Raising a lower bound a few operators at a time: 6 electrons in 5 orbitals of cyanic acid with its O–C–N angle at 75°

Cyanic acid (CHNO, SMILES OC#N), with its O–C–N angle set to 75°. It lies in the xy plane. Bond lengths in Å: C–N 1.14. We keep 6 electrons in 5 localized RHF/cc-pVDZ orbitals, and freeze the other 16. Filled in the mean field: 1 = sp(N), 2 = sp(C), 3 = πz(C–N). Empty: 4 = sp(O) + p(N), 5 = πz*(C–N).

Let a_p and b_p remove an up and a down electron from orbital p, and E_pq = a_p†a_q + b_p†b_q. Then H = Σ h_pq E_pq + ½ Σ (pq|rs) (E_pq E_rs − δ_qr E_ps) is defined by these rounded integrals, with h_pq = h_qp and (pq|rs) = (qp|rs) = (rs|pq). Any others are set to zero. That can drop small repulsion integrals, apart from their mean field, which we add to h. With that and the rounding, this H is only a model of the active space. Energies are in millihartree.
h11 = −3085, h22 = −2421, h33 = −2945, h44 = −2667, h55 = −2350, h12 = 35, h14 = 4, h24 = −121, h35 = 186
(11|11) = 780, (11|22) = 283, (11|33) = 561, (11|44) = 636, (11|55) = 423, (22|22) = 627, (22|33) = 379, (22|44) = 341, (22|55) = 510, (33|33) = 603, (33|44) = 568, (33|55) = 499, (44|44) = 701, (44|55) = 455, (55|55) = 558
(12|12) = 2, (13|13) = 58, (14|14) = 84, (15|15) = 34, (23|23) = 15, (24|24) = 25, (25|25) = 68, (34|34) = 25, (35|35) = 119, (45|45) = 12
(11|12) = −4, (11|24) = 57, (11|35) = −154, (22|14) = −2, (22|24) = −54, (22|35) = 95, (33|12) = −4, (33|14) = −4, (33|24) = 37, (33|35) = −83, (44|12) = −6, (44|14) = −21, (44|24) = 63, (44|35) = −115, (55|12) = −3, (55|14) = −6, (55|24) = −8, (55|35) = 39
(12|14) = 9, (12|35) = 2, (13|15) = −42, (13|23) = −3, (13|25) = 6, (13|34) = −7, (13|45) = 4, (14|24) = −8, (15|25) = −12, (15|34) = 6, (15|45) = −3, (23|25) = 28, (23|34) = 4, (23|45) = −7, (24|35) = −36, (25|34) = −7, (25|45) = −6, (34|45) = −15

E₀ is the lowest energy of this finite-basis H for N↑ = 3 up and N↓ = 3 down electrons. Write u_p = a_p†a_p and d_p = b_p†b_p for the occupations. ⟨H⟩ is linear in the moments, the expectation values of normal-ordered products, which make up the reduced density matrices (RDMs). As H is real, we can take the state to be real, so that a product and its adjoint have the same moment. We also average every state over exchanging up and down, so that ⟨d1⟩ = ⟨u1⟩ and so on. Minimizing ⟨H⟩ over all values of the moments that meet a chosen set of necessary conditions is a semidefinite program, and gives a lower bound (the variational 2-RDM method, or bootstrap).

The N-representability conditions that we impose are:
- Sum rules: ⟨(N↑ − 3)X⟩ = ⟨(N↓ − 3)X⟩ = 0, where X is 1, a_p†a_q or b_p†b_q.
- Box bounds: a product of occupations has a moment between 0 and 1, and any other moment is within ±0.5.
- ⟨A†A⟩ ≥ 0 for each single operator A that is a product of one or two creators or annihilators.
- The square O†O has ⟨O†O⟩ ≥ 0 for every real combination O of the operators in a chosen basis, so that their moment matrix ⟨A†B⟩ is positive semidefinite. It has a block for each way of changing N↑ and N↓, up to exchanging them: a†a (with b†b and 1), a†b, aa, ba, a†a†, a†b†, a and a†. Complete blocks give the P (pair), Q (hole pair) and G (particle–hole) conditions.

This H is small enough to diagonalize, so we do that first. To make a trial state, we take the main kets of the exact lowest state, and optimize and round their amplitudes. This trial state, which we don't normalize, gives an upper bound. In its kets, pq creates the singlet pair a_p†b_q† + a_q†b_p†, and pp creates a_p†b_p†.
ψ = 200|11 22 33⟩ − 22|11 22 55⟩ − 15|11 33 55⟩ − 15|22 33 44⟩ + 11|11 24 35⟩ + 8|11 24 33⟩ + 6|11 22 35⟩ − 5|11 22 44⟩ + 4|11 25 34⟩ − 3|11 33 44⟩ − 3|22 33 55⟩ − 2|12 33 44⟩ − 2|12 33 55⟩ − 2|15 22 34⟩ + 2|22 44 55⟩
Its energy is U ≈ −10182.934, and its correlation energy, counted from its first ket, is 33. The orbitals hold 1.99, 1.98, 1.96, 0.03 and 0.05 electrons, each rounded separately. By the gap we mean U minus the lower bound, and by a gain or loss a rise or fall of the lower bound. We also solve with complete blocks beforehand, and use that bound and E₀ to judge our progress and decide when to stop.

We start with the operators that act only within orbitals {3, 5}:
Block a†a: 1, u3, a3†a5, a5†a3, u5, d3, b3†b5, b5†b3, d5
Block a†b: a3†b3, a3†b5, a5†b3, a5†b5
Block aa: a5a3
Block ba: b3a3, b5a3, b3a5, b5a5
Block a†a†: a3†a5†
Block a†b†: a3†b3†, a3†b5†, a5†b3†, a5†b5†
Block a: a3, a5
Block a†: a3†, a5†
The bound is then −13538.

At each step we look for single operators or small groups that would rule out the current minimizer, and shortlist them, mainly by cheap estimates that use ψ. We try each candidate by solving again, and keep the one that raises the bound most per operator. Those that we show or work through are picked afterwards: the winner, and a sample that favours large gains and violations. Choices are made before rounding, and ties or very near ties are broken arbitrarily. Gains, losses and computed bounds follow from the rounded gaps, so a very small gain or loss shows as zero. Moments, matrix entries, weights and other diagnostics are each rounded from unrounded values, so they can disagree in the last digits, or show as zero when small. Numbers are computed in floating point unless they are called proved. Proved bounds are rounded outwards, and the windows between them come from the printed numbers, as do percentages. By the minimizer we mean the optimal moments, taken near their analytic centre if they aren't unique.

In tables, O combines the new operators, and perhaps some already in the basis, so that its square has a negative average at the minimizer.

Steps 1 to 21, showing only what we keep:
step | gap | add | O | ⟨O†O⟩ | in ψ | gain
1 | 3355 | u2 | a3†a5 + 0.8 u2 − 0.7 | −1.1 | 0.04 | 986
2 | 2369 | b2†b4 | b2†b4 − 0.7 u2 + 0.7 u3 | −1.4 | 0.02 | 730
3 | 1639 | a1†b1 | a1†b1 − a3†b3 | −1.0 | 0.01 | 176
4 | 1463 | a1†b1† | a1†b1† − a3†b5† | −1.0 | 0.01 | 175
5 | 1288 | a4†b4 | a1†b1 − a4†b4 | −1.0 | 0.01 | 150
6 | 1138 | a2†b2 | a2†b2 − 0.7 a3†b3 − 0.7 a5†b5 | −1.4 | 0.01 | 162
7 | 976 | a2†b2† | a1†b1† + a2†b2† | −1.0 | 0.02 | 134
8 | 842 | a4†b4† | a1†b1† − a3†b5† + 0.8 a4†b4† | −1.0 | 0.52 | 159
9 | 683 | u1 | u1 − 0.9 a3†a5 − 0.9 b3†b5 − 0.7 u2 | −1.7 | 0.10 | 108
10 | 575 | b1†b4 | b1†b4 + 0.7 u1 − 0.7 u3 | −1.4 | 0.02 | 94
11 | 481 | a1†a2 | a1†a2 − 0.7 a3†a5 + 0.7 b3†b5 | −1.4 | 0.02 | 98
12 | 383 | a1†b2 | a1†b2 − a3†b5 | −1.0 | 0.02 | 70
13 | 313 | a2†b4† | a2†b4† + 0.8 a1†b1† + 0.8 a3†b3† | −1.5 | 0.03 | 61
14 | 252.0 | a2†b1† | a2†b1† − a3†b3† | −1.0 | 0.02 | 61.3
15 | 190.7 | a2†b4 | a2†b4 + a3†b5 | −1.0 | 0.01 | 46.9
16 | 143.8 | a4†b1† | a3†b3† − a4†b1† | −1.0 | 0.01 | 39.9
17 | 103.9 | a1†b4 | a1†b4 + 0.7 a3†b3 + 0.7 a5†b5 | −1.4 | 0.01 | 36.7
18 | 67.2 | b4†b2 | a3†a5 + 0.5 b3†b5 − 0.4 b4†b2 | −0.047 | 0.13 | 18.9
19 | 48.3 | a1†a2† | a1†a2† + a3†a5† | −1.0 | <0.01 | 12.0
20 | 36.3 | b4a4 | b4a4 + b5a5 | −1.0 | 0.03 | 4.7
21 | 31.6 | a1†a4† | a1†a4† − a3†a5† | −1.0 | <0.01 | 4.3

The dual solution is a certificate: it writes ⟨H⟩ as the bound plus nonnegative terms, such as weighted squares. A term's slack is its value in ψ, so the slacks add up to the gap and show where the bound, or ψ, falls short. In a tight certificate, an operator's square can therefore have a large weight only if the operator nearly annihilates ψ. A certificate's split into squares isn't unique, so squares that we quote in different places can come from different splits. If a square averages to −v at the minimizer, forcing it up to zero should raise the bound by about kv²/2, where k is its stiffness. A new operator often gains more than that, since it allows other squares too. One extra solve gives the stiffness of every square: 1/k = gᵀ(∇²Φ)⁻¹g, where g is the gradient of that average with respect to the independent moments, and Φ = −μ Σ log det is the interior-point solver's barrier, summed over the blocks and scalar inequalities, at the central path's point with μ = gap/200.

Step 22. The gap is 27.34. We try 30 candidates, and show 8.
Slack in each block or other part of the certificate, leaving out any that rounds to zero: a†a 14.2, a†b 5.6, ba 0.6, a†a† 0.3, a†b† 6.6.
Terms with most slack, taking at most one from each block: the square of u2 + 0.63 b3†b5 + 0.59 a3†a5 − 1.36 + … with weight 541 has 9; the square of a1†b1† + 0.57 a2†b2† − 0.43 a2†b1† + 0.29 a3†b3† + … with weight 344 has 5; the square of a2†b4 − 0.99 a1†b4 + 0.24 a5†b3 − 0.16 a2†b2 + … with weight 57 has 3.2.
(a) The minimizer has ⟨a1†a3†a5a4⟩ = 0.130 (0.01 in ψ; coefficient −24 in ⟨H⟩, counting every term with this moment), ⟨a2†b3†b5a4⟩ = 0.140 (0.05 in ψ; coefficient −144 in ⟨H⟩), ⟨u3⟩ = 0.96, ⟨u4⟩ = 0.047, ⟨u1u4⟩ = 0.026, ⟨u2u4⟩ = 0.018, ⟨u3u5⟩ = 0.01 and ⟨a1†b4†b2a4⟩ = −0.006. For O = a1†a4 + 0.9 b2†b4 − 0.3 a5†a3,
⟨O†O⟩ = [⟨u4⟩ − ⟨u1u4⟩] + 0.81[⟨u4⟩ − ⟨u2u4⟩] + 0.09[⟨u3⟩ − ⟨u3u5⟩] + 1.8⟨a1†b4†b2a4⟩ − 0.6⟨a1†a3†a5a4⟩ − 0.54⟨a2†b3†b5a4⟩ = 0.021 + 0.023 + 0.086 − 0.011 − 0.078 − 0.076 = −0.035, against 0.065 in ψ.
Adding a1†a4 would give the enlarged matrix the lowest eigenvalue −0.028, whose eigenvector's square has stiffness 1700, which suggests a gain of 0.67. It gains 1.56.
(b) For O = b1†b4 + 0.9 a2†a4 − 0.3 b5†b3,
⟨O†O⟩ = [⟨u4⟩ − ⟨u1u4⟩] + 0.81[⟨u4⟩ − ⟨u2u4⟩] + 0.09[⟨u3⟩ − ⟨u3u5⟩] + 1.8⟨a1†b4†b2a4⟩ − 0.6⟨a1†a3†a5a4⟩ − 0.54⟨a2†b3†b5a4⟩ = 0.021 + 0.023 + 0.086 − 0.011 − 0.078 − 0.076 = −0.035, against 0.065 in ψ.
Adding a2†a4 would give eigenvalue −0.040 and stiffness 1200, so we expect 1.0. It gains 3.41.
(c) The minimizer has ⟨a1†b4†b1a4⟩ = −0.017 (0.000 in ψ; coefficient 168 in ⟨H⟩), ⟨u1⟩ = 0.976 and ⟨u1d4⟩ = 0.026. For O = a1†b4† + a4†b1†,
⟨O†O⟩ = 2[1 − ⟨u1⟩ − ⟨u4⟩ + ⟨u1d4⟩] + 2⟨a1†b4†b1a4⟩ = 0.006 − 0.034 = −0.028, against 0.0008 in ψ.
Adding a1†b4† would give eigenvalue −0.023 and stiffness 4000, so we expect 1.1. It gains 2.85.
Gains from other candidates: a4†a1 → 2.16; d1 → 1.81; a2†b1 → 0.89; a4†b1 → 2.10; b1a2 → 0.03.
We keep a2†a4, which moves an electron from sp(O) + p(N) to sp(C). Since a2†a4 puts an electron into the nearly full sp(C), it nearly annihilates ψ, and its square averages to only 0.0059 there. The new certificate has a2†a4 in the square of u2 − 0.84 a2†a4 + 0.71 d5 − 1.26 + …, with weight 126.

Step 23. The gap is 23.93. We try 31 candidates, and show 8.
(a) The minimizer has ⟨d2a1†a2⟩ = −0.0133 (0.001 in ψ; coefficient 0 in ⟨H⟩), ⟨u5⟩ = 0.0478 (0.023 in ψ), ⟨u5a1†a2⟩ = −0.0094 (0.001 in ψ; coefficient 36 in ⟨H⟩), ⟨u2⟩ = 0.9673, ⟨u1u2⟩ = 0.9488, ⟨u2d5⟩ = 0.0151 and ⟨a1†a2⟩ = −0.0038. For O = d2 + 0.9 a1†a2 + 0.8 u5 − 1,
⟨O†O⟩ = ⟨u2⟩ + 0.81[⟨u2⟩ − ⟨u1u2⟩] + 0.64⟨u5⟩ + 1 + 1.8⟨d2a1†a2⟩ + 1.6⟨u2d5⟩ − 2⟨u2⟩ + 1.44⟨u5a1†a2⟩ − 1.8⟨a1†a2⟩ − 1.6⟨u5⟩ = 2.0129 (diagonal) − 2.0176 (cross terms) = −0.0047, against 0.018 in ψ.
Adding d2 would give eigenvalue −0.010 and stiffness 8700, so we expect 0.44. It gains 2.34.
(b) The minimizer has ⟨u4⟩ = 0.042 (0.013 in ψ), ⟨u1⟩ = 0.980, ⟨u1d4⟩ = 0.023, ⟨u2d4⟩ = 0.031, ⟨d4a1†a2⟩ = 0.014, ⟨a1†b4†b1a4⟩ = −0.010 and ⟨a1†b4†b2a4⟩ = 0.004. For O = a1†b4† + 0.7 a4†b1† − 0.6 a2†b4†,
⟨O†O⟩ = 1.49[1 − ⟨u1⟩ − ⟨u4⟩ + ⟨u1d4⟩] + 0.36[1 − ⟨u2⟩ − ⟨u4⟩ + ⟨u2d4⟩] + 1.4⟨a1†b4†b1a4⟩ − 1.2[⟨d4a1†a2⟩ − ⟨a1†a2⟩] − 0.84⟨a1†b4†b2a4⟩ = 0.001 + 0.008 − 0.014 − 0.021 − 0.003 = −0.029, against 0.0048 in ψ.
Adding a1†b4† would give eigenvalue −0.017 and stiffness 5900, so we expect 0.85. It gains 2.21.
Gains from other candidates: d1 → 1.32; b2†b1 → 0.82; d4 → 2.05; a4†b1 → 2.10; a4†b2 → 0.76; a4†b2† → 1.03.
We keep d2, which counts the down electrons in sp(C). The new certificate has d2 in the square of d5 + 0.76 a3†a5 + 0.58 d2 − 0.4 a2†a4 − 2.33 + …, with weight 258, and its cross terms with d2 supply −120 of the coefficient −216 of ⟨d2a2†a4⟩ in ⟨H⟩.

Step 24. The gap is 21.59. We try 31 candidates, and show 8.
(a) The minimizer has ⟨a2†b3†b4a5⟩ = 0.11 (0.02 in ψ; coefficient −28 in ⟨H⟩). For A = a3†b5, B = a5†b3 and C = a4†b2,
⟨A†A⟩ = ⟨u5⟩ − ⟨u3d5⟩ = 0.0263
⟨A†B⟩ = −⟨a3†b3†b5a5⟩ = 0.128, ⟨B†B⟩ = ⟨u3⟩ − ⟨u3d5⟩ = 0.96
⟨A†C⟩ = −⟨a2†b3†b4a5⟩ = −0.113, ⟨B†C⟩ = −⟨a2†b5†b4a3⟩ = −0.02, ⟨C†C⟩ = ⟨u2⟩ − ⟨u2d4⟩ = 0.96
So O = A − 0.13B + 0.1C has ⟨O†O⟩ = −0.0032, against 0.0069 in ψ.
Adding a4†b2 would give eigenvalue −0.0062 and stiffness 21000, so we expect 0.40. It gains 0.90.
(b) The minimizer has ⟨a1†b3†b4a5⟩ = −0.12 (−0.01 in ψ; coefficient 24 in ⟨H⟩). For A = a1†b4, B = a3†b5, C = a4†b1 and D = a5†b3,
⟨A†A⟩ = ⟨u4⟩ − ⟨u1d4⟩ = 0.015
⟨A†B⟩ = −⟨a1†b5†b4a3⟩ = 0.016, ⟨B†B⟩ = ⟨u5⟩ − ⟨u3d5⟩ = 0.026
⟨A†C⟩ = −⟨a1†b1†b4a4⟩ = 0.110, ⟨B†C⟩ = −⟨a1†b3†b4a5⟩ = 0.120, ⟨C†C⟩ = ⟨u1⟩ − ⟨u1d4⟩ = 0.96
⟨A†D⟩ = −⟨a1†b3†b4a5⟩ = 0.120, ⟨B†D⟩ = −⟨a3†b3†b5a5⟩ = 0.128, ⟨C†D⟩ = −⟨a1†b5†b4a3⟩ = 0.02, ⟨D†D⟩ = ⟨u3⟩ − ⟨u3d5⟩ = 0.96
So O = A + 0.8B − 0.2C − 0.2D has ⟨O†O⟩ = −0.036, against 0.025 in ψ.
Adding a4†b1 would give eigenvalue −0.024 and stiffness 12000, so we expect 3.5. It gains 2.35.
Gains from other candidates: b2†b1 → 0.33; a2†b1 → 1.41; b1a1 → 0.36; a1†b2† → 0.81; a1†b4† → 1.49; a3†b1† and a4†b5† → 1.34.
We keep a4†b1, which moves an electron from sp(N) to sp(O) + p(N) and flips its spin. To see why a1†b4 and a4†b1 go together, note that a1†b4|22 33 44⟩ = −a4†b1|11 22 33⟩. These kets have amplitudes −15 and 200 in ψ, so they cancel in a1†b4 − 0.075 a4†b1. Its square averages to 0.00027 in ψ, against 0.0057 for a1†b4 alone. The new certificate has a4†b1 in the square of a1†b4 + 0.43 a3†b5 − 0.4 a1†b1 − 0.12 a4†b1 + …, with weight 145, and its cross terms with a4†b1 supply 36 of the coefficient 168 of ⟨a1†b1†b4a4⟩ in ⟨H⟩.

Step 25. The gap is 19.24. We try 28 candidates, and show 7.
Slack by part: single operators 0.1, a†a 10.8, a†b 3.6, ba 0.4, a†a† 0.1, a†b† 4.2.
The off-diagonal moments that lower the minimizer's energy most, relative to ψ, are ⟨a2†b3†b5a4⟩ = 0.11 (0.05 in ψ; coefficient −144 in ⟨H⟩), ⟨d1a3†a5⟩ = 0.040 (0.029 in ψ; coefficient −616 in ⟨H⟩) and ⟨a2†a4⟩ = 0.054 (0.040 in ψ; coefficient −484 in ⟨H⟩).
add | lowest eigenvector of the enlarged matrix | eigenvalue −v | eigenvector's square in ψ | k | kv²/2 | gain
a1†a4 | 0.6 a1†a4 − 0.6 b1†b4 − 0.3 a2†a4 + 0.3 b2†b4 + … | −0.0049 | 0.021 | 7300 | 0.09 | 0.27
a4†a1 | 0.7 b1†b4 − 0.5 a3†a5 + 0.3 b3†b5 + 0.1 a4†a1 + … | −0.015 | 0.012 | 7100 | 0.80 | 0.99
a4†a2 | 0.7 b3†b5 + 0.7 a3†a5 − 0.2 b2†b4 − 0.1 a4†a2 + … | −0.0076 | 0.0059 | 13000 | 0.38 | 1.73
a2†b1 | 0.6 a2†b1 + 0.5 a3†b5 + 0.4 a1†b2 − 0.3 a2†b2 + … | −0.010 | 0.0054 | 1300 | 0.07 | 0.65
a4†b2 | 0.9 a3†b5 + 0.3 a1†b1 − 0.2 a2†b4 + 0.1 a4†b2 + … | −0.0080 | 0.011 | 20000 | 0.64 | 1.29
b1a1 | 0.9 b4a4 + 0.3 b5a5 − 0.3 b5a3 + 0.09 b1a1 + … | −0.0075 | 0.010 | 9800 | 0.28 | 0.28
b1a2 | 0.7 b4a4 + 0.4 b5a5 − 0.4 b5a3 − 0.04 b1a2 + … | −0.00080 | 0.015 | 5500 | <0.01 | 0.01
We keep a4†a2, which moves an electron from sp(C) to sp(O) + p(N).

Step 26. The gap is 17.51. We try 28 candidates, and show 8.
Terms with most slack: the square of u5 + 0.94 d2 + 0.89 d5 − 2.53 + … with weight 209 has 4.4; the square of a1†b1† + 0.99 a2†b2† + 0.52 a3†b3† − 0.48 a2†b1† + … with weight 217 has 3.1.
(a) The minimizer has ⟨a2†b3†b4a5⟩ = 0.11 (0.02 in ψ; coefficient −28 in ⟨H⟩). For A = a3†b5, B = a4†b2, C = a5†b3 and D = a4†b1,
⟨A†A⟩ = ⟨u5⟩ − ⟨u3d5⟩ = 0.0273
⟨A†B⟩ = −⟨a2†b3†b4a5⟩ = −0.113, ⟨B†B⟩ = ⟨u2⟩ − ⟨u2d4⟩ = 0.96
⟨A†C⟩ = −⟨a3†b3†b5a5⟩ = 0.132, ⟨B†C⟩ = −⟨a2†b5†b4a3⟩ = −0.02, ⟨C†C⟩ = ⟨u3⟩ − ⟨u3d5⟩ = 0.96
⟨A†D⟩ = −⟨a1†b3†b4a5⟩ = 0.051, ⟨B†D⟩ = ⟨a1†a2⟩ − ⟨d4a1†a2⟩ = 0.00, ⟨C†D⟩ = −⟨a1†b5†b4a3⟩ = 0.01, ⟨D†D⟩ = ⟨u1⟩ − ⟨u1d4⟩ = 0.97
So O = A + 0.11B − 0.1C − 0.05D has ⟨O†O⟩ = −0.0049, against 0.010 in ψ.
Adding a4†b2 would give eigenvalue −0.0093 and stiffness 11000, so we expect 0.48. It gains 1.15.
(b) The minimizer has ⟨u5⟩ = 0.038 (0.023 in ψ) and ⟨a2†a5†a4a3⟩ = 0.014 (0.005 in ψ; coefficient 116 in ⟨H⟩). For A = a2†a5†, B = a3†a4† and C = a4†a5†,
⟨A†A⟩ = 1 − ⟨u2⟩ − ⟨u5⟩ + ⟨u2u5⟩ = 0.003
⟨A†B⟩ = ⟨a2†a5†a4a3⟩ = 0.014, ⟨B†B⟩ = 1 − ⟨u3⟩ − ⟨u4⟩ + ⟨u3u4⟩ = 0.016
⟨A†C⟩ = −⟨a2†a4⟩ + ⟨u5a2†a4⟩ = −0.07, ⟨B†C⟩ = ⟨a3†a5⟩ − ⟨u4a3†a5⟩ = 0.04, ⟨C†C⟩ = 1 − ⟨u4⟩ − ⟨u5⟩ + ⟨u4u5⟩ = 0.95
So O = A − 0.6B + 0.1C has ⟨O†O⟩ = −0.017, against 0.0022 in ψ.
Adding a2†a5†, a3†a4† and a4†a5† would give eigenvalue −0.012 and stiffness 8300, so we expect 0.60. They gain 0.95, though none of them helps alone.
Gains from other candidates: a1†a4 → 0.14; a4†a1 → 0.73; a2†b1 → 0.69; b4a1, b2a2 and b1a4 → 0.19; b1a2 → 0.01; a1†b2† → 0.29.
We keep a4†b2, which moves an electron from sp(C) to sp(O) + p(N) and flips its spin.

Step 27. The gap is 16.36. We try 26 candidates, and show 4.
Gains from some candidates: a4†a1 → 0.62; d1 → 0.19; a2†b1 → 0.60; b1a1 → 0.38.
A larger group can help where its members can't. So when progress is slow, we may also add many of a block's operators at once, and repeatedly drop those that the certificate needs least. Of the groups along the way that are small enough for one step (never over 14) and keep over 15% of the gain that the pruning starts with, we take the one that gains most per operator. Blocks that are hardly violated or lack fewer than four operators are left out. A dash means that the operators added gain too little to be worth pruning, or that pruning left no such group.
block | lowest eigenvalue if complete | missing operators | gain from all | group left by pruning | its gain | per operator
a†a | −0.047 | 33 | 8.93 | a1†a4, a2†a5, a3†a4, b2†b3, b3†b2, b4†b1, b4†b3, b4†b5, b5†b1, b5†b2, b5†b4 | 5.22 | 0.47
a†b | −0.035 | 13 | 5.53 | a1†b5, a2†b1, a2†b3, a2†b5, a3†b1, a3†b2, a3†b4, a4†b3, a4†b5, a5†b1, a5†b2, a5†b4 | 5.48 | 0.46
aa | −0.0080 | 9 | 0.19 | – | – | –
ba | −0.024 | 20 | 2.81 | b1a1, b3a2, b3a4, b5a4, b2a5 | 0.88 | 0.18
a†a† | −0.015 | 7 | 1.65 | a2†a5†, a3†a4†, a4†a5† | 1.10 | 0.37
a†b† | −0.037 | 15 | 6.25 | a2†b5†, a3†b2†, a4†b3†, a5†b2†, a5†b4† | 2.87 | 0.57
We keep a4†a1, which moves an electron from sp(N) to sp(O) + p(N).

Step 28. The gap is 15.74. We try 25 candidates, and show 10.
add | eigenvector | −v | in ψ | k | kv²/2 | gain
a2†a1 | 0.7 b3†b5 + 0.5 a2†a1 − 0.2 a3†a5 + 0.2 a1†a2 + … | −0.0060 | 0.0077 | 490 | 0.01 | 0.18
a2†a3, a4†a3, a4†a5 | 0.8 a2†a3 − 0.5 a4†a5 + 0.09 a4†a3 | −0.013 | 0.0078 | 7900 | 0.67 | 0.95
b1†b2 | 0.6 b1†b4 − 0.5 b3†b5 + 0.4 b1†b2 − 0.3 b2†b4 + … | −0.0012 | 0.0031 | 34000 | 0.02 | 0.10
a2†b1 | 0.6 a1†b2 − 0.5 a2†b2 + 0.5 a2†b1 − 0.2 a3†b3 + … | −0.0052 | 0.0053 | 6400 | 0.09 | 0.64
b1a1 | 0.9 b4a4 + 0.3 b5a5 − 0.2 b5a3 + 0.08 b1a1 + … | −0.0067 | 0.011 | 15000 | 0.34 | 0.35
b2a2 | 0.8 b4a4 + 0.6 b5a5 + 0.2 b3a3 + 0.08 b2a2 + … | −0.0049 | 0.014 | 5900 | 0.07 | 0.08
b4a2 | 0.8 b4a4 − 0.3 b5a3 − 0.3 b3a5 + 0.3 b4a2 + … | −0.0014 | 0.013 | 6600 | 0.01 | 0.03
b1a4 | 0.7 b4a4 + 0.5 b5a5 − 0.3 b1a4 − 0.2 b5a3 + … | −0.00090 | 0.015 | 3400 | <0.01 | 0.01
a2†a5†, a3†a4†, a4†a5† | 0.8 a2†a5† − 0.5 a3†a4† + 0.09 a4†a5† | −0.015 | 0.0018 | 9600 | 1.1 | 1.62
a1†b4† | 0.7 a1†b4† + 0.5 a4†b1† − 0.4 a2†b4† + 0.3 a2†b1† + … | −0.0040 | 0.0036 | 18000 | 0.14 | 0.33
We keep a2†b1, which moves an electron from sp(N) to sp(C) and flips its spin. Since a2†b1 puts an electron into the nearly full sp(C), it nearly annihilates ψ, and its square averages to only 0.012 there. The new certificate has a2†b1 in the square of a2†b2 − 0.73 a1†b2 − 0.63 a2†b1 − 0.18 a5†b5 + …, with weight 110, and its cross terms with a2†b1 supply −26 of the coefficient −48 of ⟨a1†b5†b2a5⟩ in ⟨H⟩.

Step 29. The gap is 15.10. We try 24 candidates, and show 6.
Gains from some candidates: d1 → 0.12; b1a1 → 0.38; b1a1 and b2a2 → 0.55; b2a2 → 0.08; a2†a5†, a3†a4† and a4†a5† → 1.48; a1†b2† → 0.13.
We again try pruning whole blocks.
block | lowest eigenvalue if complete | missing operators | gain from all | group left by pruning | its gain | per operator
a†a | −0.041 | 32 | 7.67 | a2†a3, a2†a5, a3†a2, a3†a4, a5†a1, a5†a2, b2†b3, b2†b5, b3†b2, b3†b4, b4†b3, b4†b5, b5†b4 | 5.38 | 0.41
a†b | −0.031 | 12 | 5.21 | a2†b3, a2†b5, a3†b2, a3†b4, a4†b3, a5†b2 | 3.06 | 0.51
aa | −0.0078 | 9 | 0.40 | – | – | –
ba | −0.021 | 20 | 2.99 | b1a1, b3a2, b3a4, b2a5 | 0.85 | 0.21
a†a† | −0.016 | 7 | 1.65 | a2†a5†, a3†a4†, a4†a5† | 1.48 | 0.49
a†b† | −0.030 | 15 | 5.90 | a2†b3†, a2†b5†, a3†b2†, a4†b3†, a5†b2†, a5†b4† | 4.02 | 0.67
We keep a2†b3†, a2†b5†, a3†b2†, a4†b3†, a5†b2† and a5†b4†.

Step 30. The gap is 11.08. We try 30 candidates, and show 10.
(a) The minimizer has ⟨a1†b3†b5a2⟩ = −0.012 (0.000 in ψ; coefficient 8 in ⟨H⟩) and ⟨u1d3⟩ = 0.963 (0.976 in ψ). For A = a3†b1† and B = a5†b2†,
⟨A†A⟩ = 1 − ⟨u1⟩ − ⟨u3⟩ + ⟨u1d3⟩ = 0
⟨A†B⟩ = ⟨a1†b3†b5a2⟩ = −0.012, ⟨B†B⟩ = 1 − ⟨u2⟩ − ⟨u5⟩ + ⟨u2d5⟩ = 0.005
So O = A + 0.8B has ⟨O†O⟩ = −0.016, against 0.0024 in ψ.
Adding a3†b1† would give eigenvalue −0.015 and stiffness 310, so we expect 0.03. It gains 0.41.
(b) The minimizer has ⟨a1†a3†a5a2⟩ = −0.015 (0.000 in ψ; coefficient 8 in ⟨H⟩) and ⟨a2†b3†b5a4⟩ = 0.087 (0.053 in ψ; coefficient −144 in ⟨H⟩). For A = b3†b5, B = b2†b1, C = a4†a2 and D = a5†a3,
⟨A†A⟩ = ⟨u5⟩ − ⟨u3u5⟩ = 0.0270
⟨A†B⟩ = ⟨a1†a3†a5a2⟩ = −0.0151, ⟨B†B⟩ = ⟨u1⟩ − ⟨u1u2⟩ = 0.017
⟨A†C⟩ = ⟨a2†b3†b5a4⟩ = 0.087, ⟨B†C⟩ = ⟨a1†b4†b2a2⟩ = −0.001, ⟨C†C⟩ = ⟨u2⟩ − ⟨u2u4⟩ = 0.97
⟨A†D⟩ = ⟨a3†b3†b5a5⟩ = −0.121, ⟨B†D⟩ = ⟨a1†b5†b3a2⟩ = 0.003, ⟨C†D⟩ = −⟨a2†a5†a4a3⟩ = −0.01, ⟨D†D⟩ = ⟨u3⟩ − ⟨u3u5⟩ = 0.97
So O = A + 0.7B − 0.1C + 0.1D has ⟨O†O⟩ = −0.0073, against 0.010 in ψ.
Adding b2†b1 would give eigenvalue −0.013 and stiffness 520, so we expect 0.04. It gains 0.11.
(c) The minimizer has ⟨a2†a5†a4a3⟩ = 0.012 (0.005 in ψ; coefficient 116 in ⟨H⟩) and ⟨u5⟩ = 0.030 (0.023 in ψ). For A = a2†a5† and B = a3†a4†,
⟨A†A⟩ = 1 − ⟨u2⟩ − ⟨u5⟩ + ⟨u2u5⟩ = 0.001
⟨A†B⟩ = ⟨a2†a5†a4a3⟩ = 0.012, ⟨B†B⟩ = 1 − ⟨u3⟩ − ⟨u4⟩ + ⟨u3u4⟩ = 0.012
So O = A − 0.6B has ⟨O†O⟩ = −0.0091, against 0.0038 in ψ.
Adding a2†a5† and a3†a4† would give eigenvalue −0.0067 and stiffness 12000, so we expect 0.27. They gain 0.39, though neither helps alone.
Gains from other candidates: a2†a1 → 0.18; a2†a3 and b3†b2 → 0.49; b1a1 → 0.18; a1†b2† → 0.26; a1†b3† → 0.39; a3†b4† → 0.10; a4†b2† → 0.07.
We keep a3†b1†, which puts a pair into sp(N) and πz(C–N).

Step 31. The gap is 10.67. We try 29 candidates, and show 9.
Terms with most slack: the square of u5 + 0.97 a3†a5 + 0.7 u3 − 2.09 + … with weight 294 has 3.4; the square of a2†b2† + 0.84 a1†b1† + 0.53 a3†b3† − 0.49 a2†b1† + … with weight 276 has 1.8; the square of a1†b1 + 0.68 a2†b2 − 0.68 a1†b2 − 0.57 a2†b1 + … with weight 127 has 0.8.
Off the diagonal, the energy is lowered most by ⟨a2†a4⟩ = 0.055 (0.040 in ψ; coefficient −484 in ⟨H⟩), ⟨a2†b3†b5a4⟩ = 0.087 (0.053 in ψ; coefficient −144 in ⟨H⟩), ⟨a3†b3†b5a5⟩ = −0.122 (−0.107 in ψ; coefficient 238 in ⟨H⟩) and ⟨d2a2†a4⟩ = 0.055 (0.041 in ψ; coefficient −216 in ⟨H⟩).
add | eigenvector | −v | in ψ | k | kv²/2 | gain
a2†a1 | 0.8 a3†a5 + 0.6 a2†a1 + 0.09 b5†b3 − 0.08 u3 + … | −0.023 | 0.0046 | 320 | 0.08 | 0.17
a3†a2, b2†b3 | 0.8 b2†b3 − 0.6 a3†a2 | −0.0070 | 0.0048 | 15000 | 0.37 | 0.51
b2†b1 | 0.8 b3†b5 + 0.6 b2†b1 − 0.1 a1†a2 + 0.08 a5†a3 + … | −0.023 | 0.0049 | 330 | 0.09 | 0.21
d4 | 0.5 a3†a5 − 0.4 b3†b5 + 0.4 d4 + 0.4 u1 + … | −0.0018 | 0.0034 | 33000 | 0.05 | 0.15
b1a1 | 0.8 b4a4 − 0.3 b5a3 − 0.3 b3a5 + 0.07 b1a1 + … | −0.0051 | 0.0065 | 18000 | 0.23 | 0.17
b4a2 | 0.8 b5a5 − 0.6 b4a2 + 0.09 b3a3 + 0.08 b5a3 + … | −0.016 | 0.010 | 330 | 0.04 | 0.05
a4†b2† | 0.5 a4†b2† + 0.5 a2†b4† − 0.5 a3†b5† − 0.5 a5†b3† + … | −0.0018 | 0.0045 | 2900 | <0.01 | 0.06
a4†b5† | 0.7 a3†b1† − 0.5 a2†b3† − 0.3 a3†b2† + 0.1 a4†b5† + … | −0.0058 | 0.0034 | 17000 | 0.29 | 0.36
a5†b1† | 0.6 a5†b1† − 0.5 a5†b2† − 0.5 a3†b2† − 0.3 a3†b1† + … | −0.0042 | 0.0031 | 17000 | 0.15 | 0.33
We keep a4†b5†, which puts a pair into sp(O) + p(N) and πz*(C–N).

Step 32. The gap is 10.31. We try 30 candidates, and show 12.
Slack by part: a†a 5.5, a†b 1.4, ba 0.3, a†a† 0.1, a†b† 3.0.
(a) The minimizer has ⟨u5⟩ = 0.028 (0.023 in ψ) and ⟨d5a1†a2⟩ = 0.006 (0.001 in ψ; coefficient −12 in ⟨H⟩). For A = a5†b1†, B = a5†b2† and C = a3†b2†,
⟨A†A⟩ = 1 − ⟨u1⟩ − ⟨u5⟩ + ⟨u1d5⟩ = 0.0059
⟨A†B⟩ = −⟨a1†a2⟩ + ⟨d5a1†a2⟩ = 0.0036, ⟨B†B⟩ = 1 − ⟨u2⟩ − ⟨u5⟩ + ⟨u2d5⟩ = 0.0042
⟨A†C⟩ = ⟨a1†b5†b3a2⟩ = 0.0060, ⟨B†C⟩ = −⟨a3†a5⟩ + ⟨d2a3†a5⟩ = −0.0044, ⟨C†C⟩ = 1 − ⟨u2⟩ − ⟨u3⟩ + ⟨u2d3⟩ = 0.011
So O = A − B − 0.7C has ⟨O†O⟩ = −0.0063, against 0.0092 in ψ.
Adding a5†b1† would give eigenvalue −0.0061 and stiffness 15000, so we expect 0.28. It gains 0.41.
(b) The minimizer has ⟨a1†a3†a5a2⟩ = −0.049 (0.00 in ψ; coefficient 8 in ⟨H⟩), ⟨u1⟩ = 0.991, ⟨u5⟩ = 0.028, ⟨u1u2⟩ = 0.973 and ⟨u3u5⟩ = 0.002. For O = a2†a1 + 0.9 a3†a5,
⟨O†O⟩ = [⟨u1⟩ − ⟨u1u2⟩] + 0.81[⟨u5⟩ − ⟨u3u5⟩] + 1.8⟨a1†a3†a5a2⟩ = 0.018 + 0.021 − 0.088 = −0.049, against 0.025 in ψ.
Adding a2†a1 would give eigenvalue −0.039 and stiffness 320, so we expect 0.24. It gains 0.34.
(c) The minimizer has ⟨u5⟩ = 0.028 (0.023 in ψ) and ⟨d5a1†a2⟩ = 0.006 (0.001 in ψ; coefficient −12 in ⟨H⟩). For A = a1†b5†, B = a2†b5† and C = a2†b3†,
⟨A†A⟩ = 1 − ⟨u1⟩ − ⟨u5⟩ + ⟨u1d5⟩ = 0.0059
⟨A†B⟩ = −⟨a1†a2⟩ + ⟨d5a1†a2⟩ = 0.0036, ⟨B†B⟩ = 1 − ⟨u2⟩ − ⟨u5⟩ + ⟨u2d5⟩ = 0.0042
⟨A†C⟩ = ⟨a1†b5†b3a2⟩ = 0.0060, ⟨B†C⟩ = −⟨a3†a5⟩ + ⟨d2a3†a5⟩ = −0.0044, ⟨C†C⟩ = 1 − ⟨u2⟩ − ⟨u3⟩ + ⟨u2d3⟩ = 0.011
So O = A − B − 0.7C has ⟨O†O⟩ = −0.0063, against 0.0092 in ψ.
Adding a1†b5† would give eigenvalue −0.0054 and stiffness 17000, so we expect 0.25. It gains 0.43.
Gains from other candidates: a2†a3 and b3†b2 → 0.58; a3†a2 and b2†b3 → 0.58; b2†b1 → 0.36; b4†b1 → 0.16; d4 → 0.19; b1a1 → 0.15; b2a2 → 0.10; a1†a3† and a2†a5† → 0.31; a2†a5† and a3†a4† → 0.46.
We keep a1†b5†, which puts a pair into sp(N) and πz*(C–N).

Step 33. The gap is 9.88. We try 28 candidates, and show 7.
Gains from some candidates: a2†a3 and b3†b2 → 0.64; d1 → 0.11; b1a1 → 0.14; b4a2 → 0.05; b2a4 → 0.05; a1†b2† → 0.20; a1†b3† → 0.17.
We again try pruning whole blocks.
block | lowest eigenvalue if complete | missing operators | gain from all | group left by pruning | its gain | per operator
a†a | −0.035 | 32 | 4.10 | a2†a3, b3†b2 | 0.64 | 0.32
a†b | −0.034 | 12 | 1.91 | a2†b3, a3†b1, a3†b2, a3†b4, a4†b3 | 1.01 | 0.20
aa | −0.0067 | 9 | 0.37 | – | – | –
ba | −0.044 | 20 | 0.81 | b1a1, b2a1, b1a2, b2a2, b2a4 | 0.76 | 0.15
a†a† | −0.024 | 7 | 1.71 | a2†a5†, a3†a4†, a4†a5† | 1.24 | 0.41
a†b† | −0.0052 | 6 | 0.68 | – | – | –
We keep a2†a5†, a3†a4† and a4†a5†.

At step 30 we also tried adding many operators at once and pruning them, but got no better small group. With 40 operators added, the bound is −10191.57 and the gap is 8.64. We stop here to keep the program small.

To judge what completing one block would gain, we can add up kv²/2 over the negative eigenvectors that it would have at the last minimizer:
block | lowest eigenvalue | Σ kv²/2 | gain
a†a | −0.031 | 0.36 | 2.99
a†b | −0.031 | 0.61 | 1.16
aa | 0.0003 | 0 | 0.00
ba | −0.044 | 0.43 | 1.20
a†a† | −0.011 | 0.03 | 0.47
a†b† | −0.0051 | 0.37 | 0.84
Completing every block, which gives all of P, Q and G, would leave a gap of 3.50. Adding the T1 and T2 conditions as well, ⟨O†O + OO†⟩ ≥ 0 for every cubic O, would leave 0.531.

To see which of the first 18 choices still matter, we take each out of the final basis in turn:
operators | gain when added | loss if removed now
u2 | 986 | 1.53
b2†b4 | 730 | 0.79
a1†b1 | 176 | 179.0
a1†b1† | 175 | 179.9
a4†b4 | 150 | 125.0
a2†b2 | 162 | 2.65
a2†b2† | 134 | 135.6
a4†b4† | 159 | 12.16
u1 | 108 | 32.2
b1†b4 | 94 | 7.67
a1†a2 | 98 | 31.9
a1†b2 | 70 | 1.33
a2†b4† | 61 | 48.5
a2†b1† | 61.3 | 42.0
a2†b4 | 46.9 | 0.30
a4†b1† | 39.9 | 40.0
a1†b4 | 36.7 | 8.84
b4†b2 | 18.9 | 1.64

Call an orbital full if it holds over 1.5 electrons in ψ, empty if under 0.5, and otherwise half-full. This is what the bound loses when a whole class of operators is taken out of the basis, leaving aside the constant and any linear operators:
takes electrons from | puts them into | operators | loss
full | full | 11 | 734
empty | full | 8 | 285.6
full | empty | 8 | 95.2
empty | empty | 4 | 232.4
empty, full | – | 3 | 1.94
full, full | – | 1 | 0.38
empty, empty | – | 2 | 7.58
– | full, full | 8 | 395
– | empty, full | 12 | 262.3
– | empty, empty | 5 | 143.4

The sum-of-squares certificate for the conditions that we chose, rounded to rational numbers and verified in exact arithmetic, proves E₀ ≥ −10191.58. These are some of its main squares:
weight | operator | slack
689 | a1†b1† − 0.32 a2†b1† − 0.21 a4†b1† + 0.1 a4†b4† + … | 0.6
570 | a2†b2† − 0.2 a2†b4† − 0.18 a2†b1† + 0.12 a5†b5† + … | 0.9
281 | b3†b5 + 0.64 a3†a5 + 0.47 d5 − 0.67 + … | 1.5
237 | a3†b3† + 0.11 a5†b5† − 0.08 a3†b5† + 0.07 a4†b4† + … | 0.5
207 | d5 + 0.88 u5 + 0.77 u3 − 2.55 + … | 2.4
102 | a3†b5 + 0.49 a2†b2 + 0.42 a4†b4 − 0.24 a2†b1 + … | 0.2
Note that a1†b1†|22 33 44⟩ = a4†b4†|11 22 33⟩. These kets have amplitudes −15 and 200 in ψ, so they cancel in a1†b1† + 0.075 a4†b4†. Its square averages to 0.00026 in ψ, against 0.0057 for a1†b1† alone.

With the trial state, we have proved −10191.58 ≤ E₀ ≤ −10182.93, a window of 8.65, or 26% of ψ's correlation energy. Our earlier diagonalization gave E₀ ≈ −10183.44, so the lower bound is off by 8.14 and the upper by 0.51.